Seven impenetrable particles of unequal masses

Point particles of masses 1, 4, 4, 6, 4, 6 and 4 keep that order in a hard box of length 1. H = −Σ(1/mᵢ)∂ᵢ², and ψ vanishes at every contact, so this is a billiard in a 7-simplex. Bound its ground energy E, in units of π².

Bounds are rounded outwards (lower ones down, upper ones up). Percentages come from the printed bounds.

Equal masses m are free fermions with E = 140/m, and adding mass lowers E, so 70/3 ≤ E ≤ 140.

Let s₀, …, s₇ be the gaps. Their product φ is positive, and its local energy Hφ/φ, whose minimum is a lower bound (Barta), is 2/(s₀s₁) + 1/(2s₁s₂) + 1/(2s₂s₃) + 1/(3s₃s₄) + 1/(2s₄s₅) + 1/(3s₅s₆) + 1/(2s₆s₇). Apply AM–GM with the weights (8, 2, 4, 3, 4, 2, 5)/28. The resulting monomial is least at s = (8, 10, 6, 7, 7, 6, 7, 5)/56, so π²E ≥ 8×28³/(5⁵·6¹²·7²¹·8¹⁸·10¹⁰·12²·16⁸·18³·20⁵)^(1/28), or E ≥ 27.07.

Dropping the kinetic energy of every (k + 1)-th particle turns it into a wall that may stand anywhere. A block between walls costs e/length², and by Hölder the blocks together cost at least (Σ∛e)³. Unequal blocks are triangles and tetrahedra, certified by finite elements. Their e and all cube roots are rounded down.

k | frozen particles | blocks' masses and e | cost
1 | 1, 3, 5, 7 | (4) 1/4; (6) 1/6; (6) 1/6 | (0.629 + 0.550 + 0.550)³ ≥ 5.168
1 | 2, 4, 6 | (1) 1; (4) 1/4; (4) 1/4; (4) 1/4 | (1 + 0.629 + 0.629 + 0.629)³ ≥ 24.06
2 | 1, 4, 7 | (4, 4) 5/4; (4, 6) 1.031 | (1.077 + 1.010)³ ≥ 9.090
2 | 2, 5 | (1) 1; (4, 6) 1.031; (6, 4) 1.031 | (1 + 1.010 + 1.010)³ ≥ 27.54
2 | 3, 6 | (1, 4) 2.812; (6, 4) 1.031; (4) 1/4 | (1.411 + 1.010 + 0.629)³ ≥ 28.37
3 | 1, 5 | (4, 4, 6) 3.062; (6, 4) 1.031 | (1.452 + 1.010)³ ≥ 14.92
3 | 2, 6 | (1) 1; (4, 6, 4) 3.132; (4) 1/4 | (1 + 1.463 + 0.629)³ ≥ 29.56
3 | 3, 7 | (1, 4) 2.812; (6, 4, 6) 2.662 | (1.411 + 1.385)³ ≥ 21.85
3 | 4 | (1, 4, 4) 6.327; (4, 6, 4) 3.132 | (1.849 + 1.463)³ ≥ 36.33

Each particle moves in k of its k + 1 rows, so E ≥ 5.168 + 24.06 ≥ 29.22, E ≥ (9.090 + 27.54 + 28.37)/2 ≥ 32.50 and E ≥ (14.92 + 29.56 + 21.85 + 36.33)/3 ≥ 34.22. From above, try Πsᵃ, with a power a for each gap.

gap | adjacent Σ1/m | a | Σ(1/m)/(2a − 1) | mean s
s₀ | 1 | 7/4 | 2/5 | 4.5/29.5 = 0.153
s₁ | 1 + 1/4 = 5/4 | 7/4 | 1/2 | 4.5/29.5 = 0.153
s₂ | 1/4 + 1/4 = 1/2 | 5/4 | 1/3 | 3.5/29.5 = 0.119
s₃ | 1/4 + 1/6 = 5/12 | 5/4 | 5/18 | 3.5/29.5 = 0.119
s₄ | 1/6 + 1/4 = 5/12 | 5/4 | 5/18 | 3.5/29.5 = 0.119
s₅ | 1/4 + 1/6 = 5/12 | 5/4 | 5/18 | 3.5/29.5 = 0.119
s₆ | 1/6 + 1/4 = 5/12 | 5/4 | 5/18 | 3.5/29.5 = 0.119
s₇ | 1/4 | 1 | 1/4 | 3/29.5 = 0.102

With Σ(2a + 1) = 29.5 and the fourth column's sum, Dirichlet's integral gives π²E ≤ 28.5×27.5×(467/180)/4. A polynomial factor improves on it:

degree | terms | E ≤ | excess over 36.33 | time
0 | 1 | 51.51 | 42% | 7 ms
1 | 8 | 51.09 | 41% | 7 ms
2 | 36 | 46.33 | 28% | 10 ms
3 | 120 | 45.35 | 25% | 30 ms

So 36.33 ≤ E ≤ 45.35, where the lower bound is the cost of freezing particle 4, since each row is a bound by itself. The last trial state has the mean gaps (0.154, 0.165, 0.124, 0.116, 0.115, 0.115, 0.114, 0.097).